Two-mode Rabi model with a Stark term and a Kerr term: lowest level of a sector

A doublet (σz = ±1, σ₊ = σ₋† = |↑⟩⟨↓|) couples to untruncated oscillators a and b. In units of a's quantum,
H = a†a + 1.25b†b + 0.1σz + 0.5σz a†a + 0.2a†²a² + 0.6(ab + a†b†)(σ₊ + σ₋).
Enclose the lowest energy E among the states that H connects to |1,0,↓⟩ (one quantum in a, none in b).

Bounds are rounded outwards (lower ones down, upper ones up). Gaps, misses and percentage errors come from the printed numbers.

abσ₊ annihilates |1,0,↓⟩, and a†b†σ₊ and a†b†σ₋ alternately generate |1,0,↓⟩, |2,1,↑⟩, |3,2,↓⟩, |4,3,↑⟩, |5,4,↓⟩, …. In this chain d(n) = ⟨n|H|n⟩ and β(n) = ⟨n−1|H|n⟩², counting sites from 0.
|2j+1,2j,↓⟩: d(2j) = (2j+1) + 1.25(2j) − 0.1 − 0.5(2j+1) + 0.2(2j+1)(2j) = 0.8j² + 3.9j + 0.4, β(2j) = 0.36(2j+1)(2j).
|2j+2,2j+1,↑⟩: d(2j+1) = (2j+2) + 1.25(2j+1) + 0.1 + 0.5(2j+2) + 0.2(2j+2)(2j+1) = 0.8j² + 6.7j + 4.75, β(2j+1) = 0.36(2j+2)(2j+1).
Thus d = 0.4, 4.75, 5.1, 12.25, 11.4, 21.35, 19.3, 32.05, … and β = 0, 0.72, 2.16, 4.32, 7.2, 10.8, 15.12, 20.16, ….

For any weight q > 0, a link can lower the energy by at most qψ(n)² + (β/q)ψ(n−1)², by a completed square. So H ≥ diag R, with R(n) = d(n) − q(n) − β(n+1)/q(n+1) and q(0) = 0. The weights q(2j) = 2j+1 and q(2j+1) = 1.6(2j+2) give, for n ≥ 1,
R(2j) = 0.8j² + 3.9j + 0.4 − (2j+1) − 0.225(2j+1) = 0.8j² + 1.45j − 0.825,
R(2j+1) = 0.8j² + 6.7j + 4.75 − 1.6(2j+2) − 0.36(2j+2) = 0.8j² + 2.78j + 0.83.
So R = 0.175, 0.83, 1.425, 4.41, 5.275, … and E ≥ R(0) = 0.175.

Now keep sites 0 to 3 exact. For the tail, q(2j) = 1.25(2j+1) and q(2j+1) = 2.5(2j+2) give, for n ≥ 1,
R(2j) = 0.8j² + 3.9j + 0.4 − 1.25(2j+1) − 0.144(2j+1) = 0.8j² + 1.112j − 0.994,
R(2j+1) = 0.8j² + 6.7j + 4.75 − 2.5(2j+2) − 0.288(2j+2) = 0.8j² + 1.124j − 0.826.
Beyond site 3, R(n) ≥ R(4) = 4.43 ≥ x = 0.2219, so there the pivots of H − x, eliminated inwards by p(n) = d(n) − x − β(n+1)/p(n+1), are at least q(n). From q(4) = 6.25, rounding down:
p(3): 12.0281 − 7.2/6.25 → 10.8761
p(2): 4.8781 − 4.32/10.8761 → 4.4808
p(1): 4.5281 − 2.16/4.4808 → 4.046
p(0): 0.1781 − 0.72/4.046 → 0.0001
All are positive, so E ≥ 0.2219. The state ψ = (100, −21, 7, −1) has Σψ² = 10491 and Σdψ² = 4000 + 2094.75 + 249.9 + 12.25 = 6356.9, and the links subtract 2(2100√0.72 + 147√2.16 + 7√4.32) ≥ 4025, so ⟨H⟩ ≤ (6356.9 − 4025)/10491 ≤ 0.2223.

The coupling lowers the level by S = d(0) − E ≈ 0.178. Each row is a separate certificate, whose pivots keep more digits than the worked ones.
last site kept | lower (pivots) | upper (chain cut there) | gap/S | time
1 | 0.217 | 0.241 | 0.13 | 3 ms
2 | 0.2218 | 0.2237 | 0.011 | 3 ms
3 | 0.22204 | 0.22222 | 0.0010 | 4 ms
4 | 0.2221148 | 0.2221216 | 3.8e-5 | 4 ms
5 | 0.22211644 | 0.22211689 | 2.5e-6 | 4 ms
6 | 0.222116683 | 0.222116695 | 6.7e-8 | 4 ms

The bound 0.175 misses by 26% of S, of which 72% is ⟨R⟩ − R(0) and 28% the dropped squares. Uncertified, ⟨a†a⟩ ≈ 1.05, ⟨b†b⟩ ≈ 0.0513 and ⟨σz⟩ ≈ −0.916.

Second-order perturbation theory about site 0 gives 0.4 − 0.72/4.35 ≈ 0.23448, which is too high by 6.9% of S. Fourth order adds (0.72/4.35²)(0.72/4.35 − 2.16/4.7) ≈ −0.01119, and the sum, 0.22329, is too high by 0.66% of S. Without the odd links (rotating-wave approximation) the lowest level is the unpaired |1,0,↓⟩, at 0.4, which is too high by 100% of S.

With the couplings scaled by λ, new round weights, and the miss and S taken from each row's upper bound:
λ | bound from the least R | E | its miss/S
0.25 | 0.388750 | [0.389611, 0.389612] | 8.3%
0.5 | 0.35500 | [0.35790, 0.35791] | 6.9%
1.5 | −0.1400 | [−0.0443, −0.0442] | 22%
2 | −1.056 | [−0.541, −0.540] | 55%
3 | −4.39 | [−3.17, −3.16] | 35%